Which operators carry a lower bound: two S–H σ bonds of the sulfonium ion

The sulfonium ion (H₃S⁺, SMILES [SH3+]). Bond lengths in Å: S–H3, S–H4 1.36. We keep 4 electrons in 4 localized RHF/cc-pVDZ orbitals, and freeze the other 14. Filled in the mean field: 1 = σ(S–H3), 2 = σ(S–H4). Empty: 3 = σ*(S–H3), 4 = σ*(S–H4).

Let a_p and b_p remove an up and a down electron from orbital p, and E_pq = a_p†a_q + b_p†b_q. Then H = Σ h_pq E_pq + ½ Σ (pq|rs) (E_pq E_rs − δ_qr E_ps) is defined by these rounded integrals, with h_pq = h_qp and (pq|rs) = (qp|rs) = (rs|pq). Any others are set to zero. That can drop small repulsion integrals, apart from their mean field, which we add to h. With that and the rounding, this H is only a model of the active space. Energies are in millihartree.
h11 = −2383, h22 = −2383, h33 = −1598, h44 = −1598, h12 = −149, h13 = −77, h14 = −66, h23 = −66, h24 = −77, h34 = −9
(11|11) = 642, (11|22) = 374, (11|33) = 546, (11|44) = 350, (22|22) = 642, (22|33) = 350, (22|44) = 546, (33|33) = 533, (33|44) = 328, (44|44) = 533
(12|12) = 16, (13|13) = 130, (14|14) = 15, (23|23) = 15, (24|24) = 130, (34|34) = 12
(11|12) = 20, (11|13) = −37, (11|14) = 17, (11|23) = 26, (11|24) = 64, (11|34) = 10, (22|12) = 20, (22|13) = 64, (22|14) = 26, (22|23) = 17, (22|24) = −37, (22|34) = 10, (33|12) = 9, (33|13) = −68, (33|14) = 8, (33|23) = 17, (33|24) = 56, (33|34) = 4, (44|12) = 9, (44|13) = 56, (44|14) = 17, (44|23) = 8, (44|24) = −68, (44|34) = 4
(12|13) = 3, (12|14) = 14, (12|23) = 14, (12|24) = 3, (12|34) = 11, (13|14) = 2, (13|23) = −5, (13|24) = 23, (13|34) = −3, (14|23) = 11, (14|24) = −5, (14|34) = 12, (23|24) = 2, (23|34) = 12, (24|34) = −3

E₀ is the lowest energy of this finite-basis H for N↑ = 2 up and N↓ = 2 down electrons. Write u_p = a_p†a_p and d_p = b_p†b_p for the occupations. ⟨H⟩ is linear in the moments, the expectation values of normal-ordered products, which make up the reduced density matrices (RDMs). As H is real, we can take the state to be real, so that a product and its adjoint have the same moment. We also average every state over exchanging up and down, so that ⟨d1⟩ = ⟨u1⟩ and so on. Minimizing ⟨H⟩ over all values of the moments that meet a chosen set of necessary conditions is a semidefinite program, and gives a lower bound (the variational 2-RDM method, or bootstrap).

The N-representability conditions that we impose are:
- Sum rules: ⟨(N↑ − 2)X⟩ = ⟨(N↓ − 2)X⟩ = 0, where X is 1, a_p†a_q or b_p†b_q.
- Box bounds: a product of occupations has a moment between 0 and 1, and any other moment is within ±0.5.
- ⟨A†A⟩ ≥ 0 for each single operator A that is a product of one or two creators or annihilators.
- The square O†O has ⟨O†O⟩ ≥ 0 for every real combination O of the operators in a chosen basis, so that their moment matrix ⟨A†B⟩ is positive semidefinite. It has a block for each way of changing N↑ and N↓, up to exchanging them: a†a (with b†b and 1), a†b, aa, ba, a†a†, a†b†, a and a†. Complete blocks give the P (pair), Q (hole pair) and G (particle–hole) conditions.

This H is small enough to diagonalize, so we do that first. To make a trial state, we take the main kets of the exact lowest state, and optimize and round their amplitudes. This trial state, which we don't normalize, gives an upper bound. In its kets, pq creates the singlet pair a_p†b_q† + a_q†b_p†, and pp creates a_p†b_p†.
ψ = 500|11 22⟩ − 48|11 44⟩ − 48|22 33⟩ + 7|12 34⟩ − 6|12 33⟩ − 6|12 44⟩ + 5|33 44⟩ − 4|11 33⟩ − 4|22 44⟩
Its energy is U ≈ −6810.316, and its correlation energy, counted from its first ket, is 26. The orbitals hold 1.98, 1.98, 0.02 and 0.02 electrons. By the gap we mean U minus the lower bound, and by a gain or loss a rise or fall of the lower bound. We also use E₀ to judge our progress and decide when to stop.

We start with all 101 operators in the basis. The bound is then −6811.186, and the gap is 0.870. Adding the T1 and T2 conditions as well, ⟨O†O + OO†⟩ ≥ 0 for every cubic O, would leave 0.114. The question is which of our operators the bound needs, if we let the gap grow to a limit of about 2.7. Choices are made before rounding, and ties or very near ties are broken arbitrarily. Gains, losses and computed bounds follow from the rounded gaps, so a very small gain or loss shows as zero. Moments, matrix entries, weights and other diagnostics are each rounded from unrounded values, so they can disagree in the last digits, or show as zero when small. Numbers are computed in floating point unless they are called proved. Proved bounds are rounded outwards, and the windows between them come from the printed numbers, as do percentages. By the minimizer we mean the optimal moments, taken near their analytic centre if they aren't unique.

Leaving aside the smallest blocks:
block | operators | gap without it | gap with no other block
a†a | 33 | 13.04 | 6.52
a†b | 16 | 2.939 | 152.6
aa | 6 | 0.870 | 2143
ba | 16 | 1.270 | 373
a†a† | 6 | 0.870 | 2143
a†b† | 16 | 1.696 | 269.2

The dual solution is a certificate: it writes ⟨H⟩ as the bound plus nonnegative terms, such as weighted squares. A term's slack is its value in ψ, so the slacks add up to the gap and show where the bound, or ψ, falls short. In a tight certificate, an operator's square can therefore have a large weight only if the operator nearly annihilates ψ. A certificate's split into squares isn't unique, so squares that we quote in different places can come from different splits.

These are some of the certificate's main squares:
weight | operator | slack
417 | b2†b4 + 0.39 a2†a4 − 0.22 u4 + 0.3 + … | 0.05
416 | a1†a3 + 0.38 b1†b3 + 0.21 d2 − 0.3 + … | 0.05
394 | d4 + 0.97 d2 + 0.63 u2 − 1.59 + … | 0.22
352 | b1†b3 + 0.2 u2 + 0.19 u4 − 0.21 + … | 0.04
333 | a2†a4 + 0.15 a2†a3 + 0.14 u4 − 0.15 + … | 0.05
Since b2†b4 puts an electron into the nearly full σ(S–H4), it nearly annihilates ψ, and its square averages to only 0.0095 there.
Since a1†a3 puts an electron into the nearly full σ(S–H3), it nearly annihilates ψ, and its square averages to only 0.0095 there.
To see why d2 and the constant go together, note that d2|11 22⟩ = |11 22⟩. So this ket of ψ is annihilated by d2 − 1. Its square averages to 0.010 in ψ, against 1.0 for d2 alone.

We first remove the whole of blocks aa, a and a†, which leaves a gap of 0.870. We then try removing each operator in turn, and drop u1, a1†a4, a2†a3, d1, a2†b1, a3†b4, a4†b3, b3a1, b4a3, b2a4, b3a4, a1†a2†, a1†a4†, a2†a3†, a3†a4†, a1†b4†, a2†b3†, a3†b2† and a4†b1†, which add little. That leaves a gap of 0.882. From here we remove one operator at a time. Removing an operator is like adding an infinite ε to its diagonal entry in the moment matrix. As ε grows, the bound falls at the rate Z, the operator's diagonal entry in the certificate's Gram matrix. But Z shrinks as other operators take over, at first over the range r = −Z/(dZ/dε). So Zr is a rough guide to the loss. It is usually too low, and far too low if the others can't take over fully. One extra solve gives Z and r for every operator, from the interior-point solver's Hessian on the central path at a barrier weight of gap/200. The first time, we try every removal by solving again. After that we try the four with the least Zr, five at random, and those that lost least when last tried. We take the one that loses least, and the tables show it with a random sample of the others that we tried.

Next we remove these, with the gap after each: a1†b2 → 0.885; b3a2 → 0.889; b3†b2 → 0.894; b4†b1 → 0.899.

With 64 operators left, the gap is 0.899. We try 11 removals, and show 7.
operator | Z | r | Zr | loss
a3†a1 | 6.7 | 0.042 | 0.28 | 0.265
b1†b2 | 33 | 0.0029 | 0.10 | 0.208
d2 | 340 | 0.000061 | 0.021 | 0.114
b4a1 | 1.5 | 0.0041 | 0.006 | 0.010
b1a4 | 1.0 | 0.0056 | 0.006 | 0.006
a1†b3† | 67 | 0.00012 | 0.008 | 0.007
a2†b1† | 21 | 0.00046 | 0.010 | 0.007
We remove b1a4, which takes a pair from σ(S–H3) and σ*(S–H4).

Next we remove these, with the gap after each: a2†b4† → 0.910; a1†b3† → 0.912; b4a1 → 0.915; b2a3 → 0.919; a3†b4† → 0.923; a4†b3† → 0.925; a1†b2† → 0.930.

With 56 operators left, the gap is 0.930. We try 10 removals, and show 5.
operator | Z | r | Zr | loss
u3 | 46 | 0.00024 | 0.011 | 0.016
d3 | 45 | 0.00024 | 0.011 | 0.008
a1†b4 | 25 | 0.00051 | 0.013 | 0.008
b1a2 | 0.030 | 0.48 | 0.014 | 0.009
b4a2 | 34 | 0.00050 | 0.017 | 22.01
We remove d3, which counts the down electrons in σ*(S–H3). That makes d2 matter more: its loss rises from 0.125 to 0.204.
The new minimizer has ⟨u3d4⟩ = 0.00120 (0.0005 in ψ), ⟨u3d3⟩ = 0.00993 (0.0095 in ψ), ⟨u3⟩ = 0.01005, ⟨u4⟩ = 0.01007, ⟨u3u4⟩ = 0.00093 and ⟨u4d4⟩ = 0.00992. For O = u3 − d3 + 0.9 u4 − 0.9 d4,
⟨O†O⟩ = 2⟨u3⟩ + 1.62⟨u4⟩ − 2⟨u3d3⟩ + 3.6⟨u3u4⟩ − 3.6⟨u3d4⟩ − 1.62⟨u4d4⟩ = 0.02010 + 0.01631 − 0.01986 + 0.00335 − 0.00432 − 0.01607 = −0.00049, against 0.000008 in ψ.

With 55 operators left, the gap is 0.938. We try 11 removals, and show 6.
operator | Z | r | Zr | loss
a1†a3 | 74 | 0.00019 | 0.014 | 14.03
b3†b1 | 0.73 | 0.025 | 0.018 | 0.081
a1†b4 | 11 | 0.0012 | 0.013 | 0.099
a4†b2 | 3.9 | 0.026 | 0.10 | 1.187
b1a2 | 0.030 | 0.50 | 0.015 | 0.008
a2†b1† | 6.8 | 0.0014 | 0.010 | 0.011
We remove b1a2, which takes a pair from σ(S–H3) and σ(S–H4).

With 54 operators left, the gap is 0.946. We try 8 removals, and show 7.
operator | Z | r | Zr | loss
a1†a2 | 32 | 0.0036 | 0.12 | 0.310
a1†b4 | 11 | 0.0012 | 0.013 | 0.101
a2†b3 | 10 | 0.0012 | 0.012 | 0.013
b2a1 | 0.027 | 0.50 | 0.014 | 0.009
a1†b1† | 93 | 0.00054 | 0.050 | 0.757
a2†b1† | 6.4 | 0.0014 | 0.009 | 0.011
a3†b3† | 1.1 | 0.064 | 0.070 | 0.564
We remove b2a1, which takes a pair from σ(S–H3) and σ(S–H4).

With 53 operators left, the gap is 0.955. We try 12 removals, and show 8.
operator | Z | r | Zr | loss
1 | 1364 | 0.0033 | 4.5 | 2.11
a1†a3 | 70 | 0.00022 | 0.015 | 14.04
a2†a1 | 31 | 0.0036 | 0.11 | 0.318
a4†a2 | 7.0 | 0.050 | 0.35 | 0.433
b1†b4 | 74 | 0.0011 | 0.081 | 11.09
a1†b4 | 11 | 0.0013 | 0.014 | 0.101
a3†b3 | 56 | 0.00043 | 0.024 | 15.06
a2†b1† | 6.2 | 0.0014 | 0.009 | 0.011
We remove a2†b1†, which puts a pair into σ(S–H3) and σ(S–H4).
The new minimizer has ⟨d1a2†a3⟩ = 0.0004 (0.0000 in ψ; coefficient 104 in ⟨H⟩, counting every term with this moment) and ⟨u1d3⟩ = 0.00015 (0.00040 in ψ). For A = a3†b1†, B = a4†b2† and C = a2†b1†,
⟨A†A⟩ = 1 − ⟨u1⟩ − ⟨u3⟩ + ⟨u1d3⟩ = 0.00017
⟨A†B⟩ = ⟨a1†b3†b4a2⟩ = −0.000167, ⟨B†B⟩ = 1 − ⟨u2⟩ − ⟨u4⟩ + ⟨u2d4⟩ = 0.00019
⟨A†C⟩ = −⟨a2†a3⟩ + ⟨d1a2†a3⟩ = 0.00022, ⟨B†C⟩ = ⟨a1†b2†b4a2⟩ = 0.00015, ⟨C†C⟩ = 1 − ⟨u1⟩ − ⟨u2⟩ + ⟨u1d2⟩ = 0.0012
So O = A + 0.9B − 0.3C has ⟨O†O⟩ = −0.000082, against 0.00039 in ψ.

With 52 operators left, the gap is 0.966. We try 15 removals, and show 6.
operator | Z | r | Zr | loss
a1†a3 | 70 | 0.00021 | 0.015 | 14.04
u4 | 488 | 0.00011 | 0.054 | 1.484
b4†b2 | 0.82 | 0.031 | 0.025 | 0.097
a3†b2 | 0.057 | 0.49 | 0.028 | 0.029
a4†b1 | 0.064 | 0.48 | 0.031 | 0.031
b1a3 | 33 | 0.00054 | 0.018 | 22.01
We remove a3†b2, which moves an electron from σ(S–H4) to σ*(S–H3) and flips its spin.

Next we remove a4†b1, which leaves a gap of 1.022.

With 50 operators left, the gap is 1.022. We try 12 removals, and show 9.
operator | Z | r | Zr | loss
a2†a4 | 64 | 0.00027 | 0.017 | 14.08
u3 | 4.2 | 0.0081 | 0.034 | 16.04
a4†a3 | 8.2 | 0.0035 | 0.029 | 0.066
b2†b1 | 39 | 0.0024 | 0.094 | 0.357
b3†b4 | 10 | 0.0033 | 0.033 | 0.072
b4†b3 | 13 | 0.0042 | 0.055 | 0.077
a2†b3 | 8.4 | 0.0021 | 0.018 | 0.211
a2†b4 | 297 | 0.00043 | 0.13 | 0.414
a4†b4 | 42 | 0.00043 | 0.018 | 15.06
We remove a4†a3, which moves an electron from σ*(S–H3) to σ*(S–H4).

With 49 operators left, the gap is 1.088. We try 16 removals, and show 8.
operator | Z | r | Zr | loss
u2 | 452 | 0.00018 | 0.081 | 0.382
u4 | 635 | 0.00051 | 0.32 | 1.663
b1†b2 | 38 | 0.0048 | 0.18 | 0.420
b1†b3 | 804 | 0.0012 | 1.0 | 1.117
d2 | 436 | 0.00017 | 0.074 | 0.324
b3†b4 | 8.2 | 0.0053 | 0.043 | 0.078
b4†b2 | 0.67 | 0.040 | 0.027 | 0.126
d4 | 188 | 0.00023 | 0.043 | 0.311
We remove b3†b4, which moves an electron from σ*(S–H4) to σ*(S–H3). That makes d2 matter more: its loss rises from 0.324 to 0.607.

With 48 operators left, the gap is 1.166. We try 12 removals, and show 7.
operator | Z | r | Zr | loss
a1†a2 | 26 | 0.0067 | 0.17 | 0.332
a1†a3 | 65 | 0.00029 | 0.019 | 14.06
a2†a4 | 69 | 0.00031 | 0.021 | 14.30
b3†b1 | 0.69 | 0.036 | 0.025 | 0.115
a1†b4 | 7.9 | 0.0023 | 0.018 | 0.064
a1†a3† | 106 | 0.00066 | 0.070 | 0.132
a2†a4† | 100 | 0.00071 | 0.071 | 0.132
We remove a1†b4, which moves an electron from σ*(S–H4) to σ(S–H3) and flips its spin. That makes u2 matter more: its loss rises from 0.482 to 0.693.
The new minimizer has ⟨d1a3†a4⟩ = −0.004 (0.000 in ψ; coefficient 40 in ⟨H⟩). For A = a1†b3, B = a1†b4 and C = a3†b1,
⟨A†A⟩ = ⟨u3⟩ − ⟨u1d3⟩ = 0.0101
⟨A†B⟩ = ⟨a3†a4⟩ − ⟨d1a3†a4⟩ = 0.0025, ⟨B†B⟩ = ⟨u4⟩ − ⟨u1d4⟩ = 0.0004
⟨A†C⟩ = −⟨a1†b1†b3a3⟩ = 0.098, ⟨B†C⟩ = −⟨a1†b1†b4a3⟩ = −0.004, ⟨C†C⟩ = ⟨u1⟩ − ⟨u1d3⟩ = 0.99
So O = A − B − 0.1C has ⟨O†O⟩ = −0.0050, against 0.0015 in ψ.

With 47 operators left, the gap is 1.230. We try 12 removals, and show 7.
operator | Z | r | Zr | loss
a1†a3 | 64 | 0.00030 | 0.019 | 14.42
a4†a1 | 0.19 | 0.73 | 0.14 | 0.272
b3†b1 | 0.68 | 0.038 | 0.026 | 0.148
b4†b2 | 0.76 | 0.035 | 0.027 | 0.114
b4†b3 | 23 | 0.013 | 0.30 | 12.42
a1†a3† | 104 | 0.00069 | 0.072 | 0.128
a2†a4† | 105 | 0.00071 | 0.075 | 0.128
We remove b4†b2, which moves an electron from σ(S–H4) to σ*(S–H4).
The new minimizer has ⟨a2†b3†b2a4⟩ = 0.0009 (0.0000 in ψ; coefficient 8 in ⟨H⟩) and ⟨a1†b4†b2a4⟩ = −0.0008 (0.0000 in ψ; coefficient −20 in ⟨H⟩). For A = a2†a4, B = b1†b4, C = b2†b3 and D = b4†b2,
⟨A†A⟩ = ⟨u4⟩ − ⟨u2u4⟩ = 0.01017
⟨A†B⟩ = ⟨a1†b4†b2a4⟩ = −0.00079, ⟨B†B⟩ = ⟨u4⟩ − ⟨u1u4⟩ = 0.0014
⟨A†C⟩ = ⟨a2†b3†b2a4⟩ = 0.00086, ⟨B†C⟩ = −⟨a1†a3†a4a2⟩ = 0.00025, ⟨C†C⟩ = ⟨u3⟩ − ⟨u2u3⟩ = 0.0013
⟨A†D⟩ = ⟨a2†b2†b4a4⟩ = −0.0971, ⟨B†D⟩ = 0, ⟨C†D⟩ = 0, ⟨D†D⟩ = ⟨u2⟩ − ⟨u2u4⟩ = 0.989
So O = A + 0.6B − 0.6C + 0.1D has ⟨O†O⟩ = −0.00055, against 0.00055 in ψ.

With 46 operators left, the gap is 1.344. We try 14 removals, and show 7.
operator | Z | r | Zr | loss
d2 | 536 | 0.00057 | 0.31 | 0.673
b3†b1 | 0.89 | 0.068 | 0.061 | 2.96
a2†b4 | 444 | 0.00089 | 0.40 | 1.264
a3†b3 | 41 | 0.00089 | 0.036 | 51.1
b4a4 | 38 | 0.00088 | 0.033 | 1.192
a1†a3† | 101 | 0.00082 | 0.083 | 0.118
a2†a4† | 104 | 0.00086 | 0.089 | 0.118
We remove a1†a3†, which puts a pair into σ(S–H3) and σ*(S–H3).
The new minimizer has ⟨a1†a3†a4a2⟩ = −0.0009 (−0.0002 in ψ; coefficient 0 in ⟨H⟩) and ⟨u4⟩ = 0.0105 (0.0099 in ψ). For A = a2†a4† and B = a1†a3†,
⟨A†A⟩ = 1 − ⟨u2⟩ − ⟨u4⟩ + ⟨u2u4⟩ = 0.0002
⟨A†B⟩ = ⟨a1†a3†a4a2⟩ = −0.00090, ⟨B†B⟩ = 1 − ⟨u1⟩ − ⟨u3⟩ + ⟨u1u3⟩ = 0.0003
So O = A + 0.9B has ⟨O†O⟩ = −0.0012, against 0.00032 in ψ.

Next we remove a2†a4†, which leaves a gap of 1.462.

With 44 operators left, the gap is 1.462. We try 11 removals, and show 7.
operator | Z | r | Zr | loss
a4†a1 | 0.13 | 0.91 | 0.12 | 0.211
b4†b3 | 24 | 0.014 | 0.34 | 18.42
a2†b3 | 24 | 0.0027 | 0.065 | 0.234
a3†b3 | 61 | 0.0012 | 0.073 | 51.0
b4a2 | 28 | 0.0013 | 0.036 | 22.02
b1a3 | 34 | 0.0011 | 0.037 | 22.83
a3†b3† | 1.2 | 0.12 | 0.14 | 0.837
We remove a4†a1, which moves an electron from σ(S–H3) to σ*(S–H4). That makes u2 matter more: its loss rises from 0.856 to 18.68.
The new minimizer has ⟨a1†b1†b4a4⟩ = −0.024 (−0.008 in ψ; coefficient 30 in ⟨H⟩) and ⟨u1u4⟩ = 0.0099 (0.0094 in ψ). For A = b1†b4, B = a3†a2, C = a4†a1 and D = a4†a2,
⟨A†A⟩ = ⟨u4⟩ − ⟨u1u4⟩ = 0.00095
⟨A†B⟩ = ⟨a1†b2†b3a4⟩ = −0.0212, ⟨B†B⟩ = ⟨u2⟩ − ⟨u2u3⟩ = 0.98
⟨A†C⟩ = ⟨a1†b1†b4a4⟩ = −0.0237, ⟨B†C⟩ = −⟨a1†a3†a4a2⟩ = 0.00, ⟨C†C⟩ = ⟨u1⟩ − ⟨u1u4⟩ = 0.98
⟨A†D⟩ = ⟨a1†b2†b4a4⟩ = 0.0156, ⟨B†D⟩ = −⟨u2a3†a4⟩ = 0.00, ⟨C†D⟩ = ⟨a1†a2⟩ − ⟨u4a1†a2⟩ = 0.00, ⟨D†D⟩ = ⟨u2⟩ − ⟨u2u4⟩ = 0.99
So O = A + 0.02B + 0.02C − 0.02D has ⟨O†O⟩ = −0.00029, against 0.00034 in ψ.

With 43 operators left, the gap is 1.673. We try 12 removals, and show 7.
operator | Z | r | Zr | loss
a2†a1 | 49 | 0.0039 | 0.19 | 0.554
a2†a4 | 10 | 0.0068 | 0.068 | 20.16
d4 | 280 | 0.00074 | 0.21 | 1.095
a2†b3 | 21 | 0.0024 | 0.050 | 0.215
b1a1 | 0.72 | 0.086 | 0.062 | 0.322
b3a3 | 56 | 0.00077 | 0.043 | 0.416
a4†b4† | 2.1 | 0.089 | 0.19 | 1.091
We remove a2†b3, which moves an electron from σ*(S–H3) to σ(S–H4) and flips its spin.
The new minimizer has ⟨d3a1†a2⟩ = 0.0063 (0.001 in ψ; coefficient 36 in ⟨H⟩), ⟨u3⟩ = 0.0106, ⟨u1d3⟩ = 0.000 and ⟨u2d3⟩ = 0.0106. For O = a2†b3 + 0.5 a1†b3,
⟨O†O⟩ = [⟨u3⟩ − ⟨u2d3⟩] + 0.25[⟨u3⟩ − ⟨u1d3⟩] − ⟨d3a1†a2⟩ = 0.0000 + 0.0027 − 0.0063 = −0.0036, against 0.0016 in ψ.

Next we remove b2a2, which leaves a gap of 2.099.

With 41 operators left, the gap is 2.099. We try 12 removals, and show 9.
operator | Z | r | Zr | loss
a1†a3 | 102 | 0.00035 | 0.036 | 14.82
a3†a2 | 0.20 | 0.82 | 0.16 | 0.313
u4 | 481 | 0.0012 | 0.58 | 3.33
a3†b3 | 40 | 0.00093 | 0.037 | 51.0
b1a1 | 0.80 | 0.13 | 0.10 | 0.220
b4a2 | 25 | 0.0012 | 0.030 | 22.04
b3a3 | 66 | 0.0014 | 0.092 | 0.217
a1†b1† | 93 | 0.0023 | 0.21 | 2.48
a3†b1† | 93 | 0.0014 | 0.13 | 0.546
We remove b3a3, which takes a pair from σ*(S–H3).
The new minimizer has ⟨a3†b3†b4a4⟩ = −0.0056 (0.002 in ψ; coefficient 24 in ⟨H⟩), ⟨u1d1⟩ = 0.99, ⟨u3d3⟩ = 0.0102, ⟨u4d4⟩ = 0.011, ⟨a1†b1†b3a3⟩ = −0.099 and ⟨a1†b1†b4a4⟩ = −0.029. For O = b3a3 + 0.6 b4a4 + 0.1 b1a1,
⟨O†O⟩ = ⟨u3d3⟩ + 0.36⟨u4d4⟩ + 0.01⟨u1d1⟩ + 1.2⟨a3†b3†b4a4⟩ + 0.2⟨a1†b1†b3a3⟩ + 0.12⟨a1†b1†b4a4⟩ = 0.0102 + 0.0040 + 0.0099 − 0.0067 − 0.0198 − 0.0035 = −0.0059, against 0.0050 in ψ.

With 40 operators left, the gap is 2.316. We try 12 removals, and show 9.
operator | Z | r | Zr | loss
a1†a3 | 112 | 0.00027 | 0.030 | 14.65
a2†a1 | 54 | 0.0053 | 0.29 | 0.519
b1†b2 | 44 | 0.0054 | 0.24 | 0.413
b2†b1 | 69 | 0.0063 | 0.43 | 0.500
b3†b1 | 1.3 | 0.033 | 0.043 | 2.70
a2†b2 | 140 | 0.0012 | 0.17 | 15.51
b1a1 | 0.022 | 0.69 | 0.015 | 0.008
b4a2 | 19 | 0.0013 | 0.025 | 21.99
b1a3 | 85 | 0.0019 | 0.16 | 22.73
We remove b1a1, which takes a pair from σ(S–H3). That makes a1†b1† matter more: its loss rises from 2.89 to 14.89.

Next we remove a3†a2, which leaves a gap of 2.592.

Every removal that we try now would take the gap past our limit, so we stop. A check of all the removals shows that the cheapest, of a4†b2†, would raise it to 2.943. We end with these 38 operators, for which the bound is −6812.908 and the gap is 2.592:
Block a†a: all but u1, a1†a4, a2†a3, a3†a2, a4†a1, a4†a3, d1, b3†b2, d3, b3†b4, b4†b1 and b4†b2
Block a†b: a1†b1, a1†b3, a2†b2, a2†b4, a3†b1, a3†b3, a4†b2, a4†b4
Block ba: b4a2, b1a3, b4a4
Block a†b†: a1†b1†, a2†b2†, a3†b1†, a3†b3†, a4†b2†, a4†b4†

Losses don't add. Two operators that can stand in for each other lose more together than the sum, and two that need each other lose less. We try a random 40 of the 485 pairs that share an orbital or a block. These are the three that lose most relative to the sum, the two that lose least, and three more at random:
A | B | without A | without B | without both
a1†a2 | b1†b2 | 0.65 | 0.64 | 3.82
a1†a3 | b1†b3 | 15.18 | 2.10 | 62.1
u2 | b2†b3 | 36.9 | 66.3 | 85.2
a2†a4 | b3†b1 | 20.16 | 2.65 | 23.26
a3†a1 | b1†b3 | 20.11 | 2.10 | 27.31
d2 | a4†b2† | 0.86 | 0.351 | 1.05
b2†b4 | a2†b2 | 19.31 | 15.67 | 164.3
b4a2 | a4†b4† | 21.99 | 15.73 | 37.7

The sum-of-squares certificate for the conditions that we chose, rounded to rational numbers and verified in exact arithmetic, proves E₀ ≥ −6812.908. These are some of its main squares:
weight | operator | slack
720 | b2†b4 − 0.39 u2 − 0.2 u4 + 0.22 + … | 0.38
482 | u4 + 0.92 u2 + 0.8 d2 − 1.73 + … | 0.71
400 | b1†b3 + 0.47 a1†a3 − 0.25 b2†b3 + 0.21 b1†b4 + … | 0.20
385 | a1†b3 + 0.45 a3†b3 + 0.39 a1†b1 − 0.1 a3†b1 + … | 0.19
366 | a2†b4 + 0.4 a4†b4 − 0.14 a2†b2 − 0.1 a4†b2 + … | 0.13
127 | a2†b2† + 0.92 a1†b1† + 0.18 a3†b1† + 0.13 a4†b4† + … | 0.13
Note that u2|11 22⟩ = |11 22⟩. So this ket of ψ is annihilated by u2 − 1. Its square averages to 0.010 in ψ, against 1.0 for u2 alone.

With the trial state, we have proved −6812.908 ≤ E₀ ≤ −6810.315, a window of 2.593, or 10% of ψ's correlation energy. Our earlier diagonalization gave E₀ ≈ −6810.430, so the lower bound is off by 2.478 and the upper by 0.115.